BC₃²²⁺ as a long rectangle, lowest π state: a lower bound from the local energy of a combination of Slater functions

An electron moves around these fixed nuclei, with positions (x, y, z) in bohr:
  1: charge 5 at (0.671, 0.335, 0)
  2: charge 6 at (0.671, −0.265, 0)
  3: charge 6 at (−0.529, 0.335, 0)
  4: charge 6 at (−0.529, −0.265, 0)
E is the lowest level that is odd in z. In atomic units, without the constant repulsion between the nuclei, H = −∇²/2 + V, where V is the sum over the nuclei of −(charge)/(distance from the nucleus). The lowest such state is χ = z times a positive function, as it has no nodes beyond those that its symmetry forces. Since ∇²χ = 0, ∇²(χf) = χΔf, where Δf = ∇²f + 2∇χ·∇f/χ.
A variational calculation with many Gaussians gives E ≈ −22.33 (computed). The task is to prove a lower bound without a basis set.

Terms that are alike share a coefficient, and are written as sums:
  Σ is over all the nuclei
  Σ_A is over nucleus 1
  Σ_B is over nucleus 2
  Σ_K is over the pair (1, 2), 0.60 apart
  Σ_L is over the pair (3, 4), 0.60 apart
  Σ_O is over the pair (1, 4), 1.3 apart
  Σ_P is over the pair (2, 3), 1.3 apart
Inside a sum, a is the electron's distance from the first nucleus and b from the second. So |∇a| = 1 and Δa = 4/a, and c = ∇a·∇b is the cosine of the angle between the directions to the two nuclei. Also r² = x² + y² + z².

For a positive function P, which may have cusps but no kink across a surface, the local energy of φ = χP is
  W = Hφ/φ = V − ΔP/(2P).
For any state ψ of this symmetry, integration by parts gives ⟨ψ|H − W|ψ⟩ = ∫|∇ψ − ψ∇φ/φ|²/2 ≥ 0, so E ≥ inf W (Barta's inequality). If P is a linear combination of fixed functions, W ≥ a given bound is one linear constraint on the coefficients for each point, so the best bound comes from linear programs, and needs no integrals. Only a few constraints are active. Adding a multiple of f to P changes W at the rate ((V − W)f − Δf/2)/P. The sum of these rates, weighted by the active constraints' Lagrange multipliers, is the rate at which the best bound starts to change, so it gives the coefficient's sign. The exception is an f that outgrows P far away, as a negative coefficient would then make P negative. Limits are for ε → 0⁺. Where W diverges, the constraint is that its leading coefficient is not negative, and the rates are those of that coefficient. The rates use the printed coefficients. Multipliers and optimized values are only computed. The multipliers add up to 1, apart from those where W diverges, and negligible ones are left out. “Proved” means that P > 0 and W ≥ the bound were verified for all configurations by interval arithmetic on boxes, with 1/r as a coordinate far away, and with each pole bounded through its coefficient. Proved bounds are rounded down, and the gaps and their percentages come from the bounds and E as printed.

Far away, W tends to −k²/2 if P falls off as exp(−kr), so the bound can only approach E if k ≤ √(−2E) ≈ 6.68. Start with equal orbitals on all the nuclei, P = Σ(exp(−6.1a)). At a nucleus, W has a pole with coefficient 12.2/P minus the charge. For one nucleus of each kind:
  nucleus 1: P ≈ 1.027, coefficient 6.879
  nucleus 2: P ≈ 1.027, coefficient 5.879
  nucleus 3: P ≈ 1.027, coefficient 5.879
  nucleus 4: P ≈ 1.027, coefficient 5.879
No pole is negative, and E ≥ −34.8 is proved, which leaves a gap of 12 to the computed E.

Each new term comes from a scan of simple ones, with exponents and constants sized from the variational calculation. Every candidate in turn is added, with all the coefficients roughly optimized, and is set aside if that fails or makes them very large. One of the rest is picked by how close its bound comes to the computed E, with a penalty for a long formula. The other candidates shown are sampled afterwards, favouring those that gain, but leaving out any that beat it or nearly tie. Pairs of the candidates shown are tried too, though some may be skipped. A pair is kept only if it looks clearly better than those tried that include the term picked and have no tiny coefficient. The search also tries dropping a term that it added earlier. These tries are reported only when they are adopted.

Round 1. About 190 candidates are tried for a term βf, including these:
  f = Σ_K(a exp(−6.1b)), Δf = Σ_K((4/a − 24.4a/b + 37.21a − 12.2c) exp(−6.1b)). It outgrows P far away, so β ≥ 0.
  f = Σ_O(exp(−3.05a − 3.05b)/(a + b)), Δf = Σ_O((−12.2/(a(a + b)) − 12.2/(b(a + b)) + 18.605(1 + c)/(a + b) − 4/(a(a + b)²) − 4/(b(a + b)²) + 12.2(1 + c)/(a + b)² + 4(1 + c)/(a + b)³) exp(−3.05a − 3.05b)).
  f = Σ_L((a − b)² exp(−3.05a − 3.05b)), Δf = Σ_L((8(a − b)/a − 12.2(a − b)²/a − 8(a − b)/b − 12.2(a − b)²/b + 4(1 − c) + 18.605(1 + c)(a − b)²) exp(−3.05a − 3.05b)).
  f = Σ_A(a exp(−6.1a)), Δf = Σ_A((4/a − 36.6 + 37.21a) exp(−6.1a)). It outgrows P far away, so β ≥ 0.
  f = Σ_P(exp(−5a − 5b)), Δf = Σ_P((−20/a − 20/b + 50 + 50c) exp(−5a − 5b)).
  f = Σ_P(ab exp(−5a − 5b)), Δf = Σ_P((4a/b + 4b/a − 10a(3 + c) − 10b(3 + c) + 2c + 50ab(1 + c)) exp(−5a − 5b)).
With all the coefficients optimized again:
  f | best β | bound
  Σ_K(a exp(−6.1b)) | 2.1 | −34.6
  Σ_O(exp(−3.05a − 3.05b)/(a + b)) | 8.5 | −27.3
  Σ_L((a − b)² exp(−3.05a − 3.05b)) | −13 | −32.7
  Σ_A(a exp(−6.1a)) | 3.5 | −33.8
  Σ_P(exp(−5a − 5b)) | 45 | −29.6
  Σ_P(ab exp(−5a − 5b)) | 170 | −28.0
Keep Σ_O(exp(−3.05a − 3.05b)/(a + b)), so that P = Σ(exp(−6.1a)) + β Σ_O(exp(−3.05a − 3.05b)/(a + b)).
With β = 8, E ≥ −27.3 is proved, which leaves a gap of 5.0.
At the optimum, the active constraint is:
  (1) (−0.47, 0.05, 0), 0.29 from nucleus 3: multiplier 1

Round 2. About 190 candidates are tried for a term γf, including these:
  f = Σ_L(exp(−1.22a − 4.88b)), Δf = Σ_L((−4.88/a − 19.52/b + 1.4884(17 + 8c)) exp(−1.22a − 4.88b)).
  f = Σ_L((a² − b²) exp(−10a)), Δf = Σ_L((−80a + 40b²/a + 100a² − 100b² + 40bc) exp(−10a)).
  f = Σ_L((a − b)² exp(−3.05a − 3.05b)).
  f = Σ_B(exp(−6.1a)/(2 + a)), Δf = Σ_B((−24.4/(a(2 + a)) + 37.21/(2 + a) − 4/(a(2 + a)²) + 12.2/(2 + a)² + 2/(2 + a)³) exp(−6.1a)).
With all the coefficients optimized again:
  f | rate at (1) | best γ | bound
  Σ_L(exp(−1.22a − 4.88b)) | 4.1 | 1.3 | −26.3
  Σ_L((a² − b²) exp(−10a)) | 1.7 | 1.2 | −26.5
  Σ_L((a − b)² exp(−3.05a − 3.05b)) | −1.6 | −5.6 | −26.0
  Σ_B(exp(−6.1a)/(2 + a)) | −0.019 | no gain (meaning under about 1% of what is left to gain)
Keep Σ_L((a − b)² exp(−3.05a − 3.05b)), so that P = Σ(exp(−6.1a)) + β Σ_O(exp(−3.05a − 3.05b)/(a + b)) + γ Σ_L((a − b)² exp(−3.05a − 3.05b)).
With γ = −4 and β = 30, E ≥ −26.1 is proved, which leaves a gap of 3.8.
At the optimum, the active constraints are:
  (1) (0.1, −0.9, 0), 0.85 from nucleus 2: multiplier 0.7
  (2) (0.72, −0.01, 0.35), 0.44 from nucleus 2: multiplier 0.3

Round 3. About 190 candidates are tried for a term δf, including these:
  f = Σ_O((a + b) exp(−3.05a − 3.05b)), Δf = Σ_O((4/a − 12.2(a + b)/a + 4/b − 12.2(a + b)/b − 12.2(1 + c) + 18.605(1 + c)(a + b)) exp(−3.05a − 3.05b)). It outgrows P far away, so δ ≥ 0.
  f = Σ_K(exp(−6.1a)/(0.5 + b)), Δf = Σ_K((−24.4/(a(0.5 + b)) + 37.21/(0.5 + b) − 4/(b(0.5 + b)²) + 12.2c/(0.5 + b)² + 2/(0.5 + b)³) exp(−6.1a)).
  f = Σ_K(a exp(−6.1b)). It outgrows P far away, so δ ≥ 0.
  f = Σ_O(exp(−5a − 5b)), Δf = Σ_O((−20/a − 20/b + 50 + 50c) exp(−5a − 5b)).
  f = Σ_K((a − b) exp(−6.1a)), Δf = Σ_K((4/a − 24.4(a − b)/a − 4/b + 12.2(c − 1) + 37.21(a − b)) exp(−6.1a)).
With all the coefficients optimized again:
  f | rates at (1), (2) | weighted sum | best δ | bound
  Σ_O((a + b) exp(−3.05a − 3.05b)) | 0.50, 0.0093 | 0.35 | 2.0 | −25.7
  Σ_K(exp(−6.1a)/(0.5 + b)) | −0.068, 0.54 | 0.11 | no gain
  Σ_K(a exp(−6.1b)) | 1.0, −0.66 | 0.50 | no gain
  Σ_O(exp(−5a − 5b)) | −0.0061, −0.0048 | −0.0057 | −70 | −25.5
  Σ_K((a − b) exp(−6.1a)) | −0.017, 1.5 | 0.44 | 0.12 | −26.0
Keep Σ_O(exp(−5a − 5b)), so that P = Σ(exp(−6.1a)) + β Σ_O(exp(−3.05a − 3.05b)/(a + b)) + γ Σ_L((a − b)² exp(−3.05a − 3.05b)) + δ Σ_O(exp(−5a − 5b)).
With δ = −70, γ = −5 and β = 20, E ≥ −25.6 is proved, which leaves a gap of 3.3.

So far, P = Σ(exp(−6.1a)) + 20 Σ_O(exp(−3.05a − 3.05b)/(a + b)) − 5 Σ_L((a − b)² exp(−3.05a − 3.05b)) − 70 Σ_O(exp(−5a − 5b))
gives E ≥ −25.6. The gap is 15% of the binding energy, −E.

The search went further, and tried other values of k. Those steps are left out, as each gained little or was not proved, but they did lead to a better bound. The best one proved is E ≥ −25.2, which leaves a gap of 2.9, and comes from
  P = Σ(exp(−5.8a)) + 19 Σ_O(exp(−2.9a − 2.9b)/(a + b)) − 4 Σ_L((a − b)² exp(−2.9a − 2.9b)) − 100 Σ_O(exp(−5a − 5b)) + 20 Σ_P(exp(−5.8a − 2.9b)).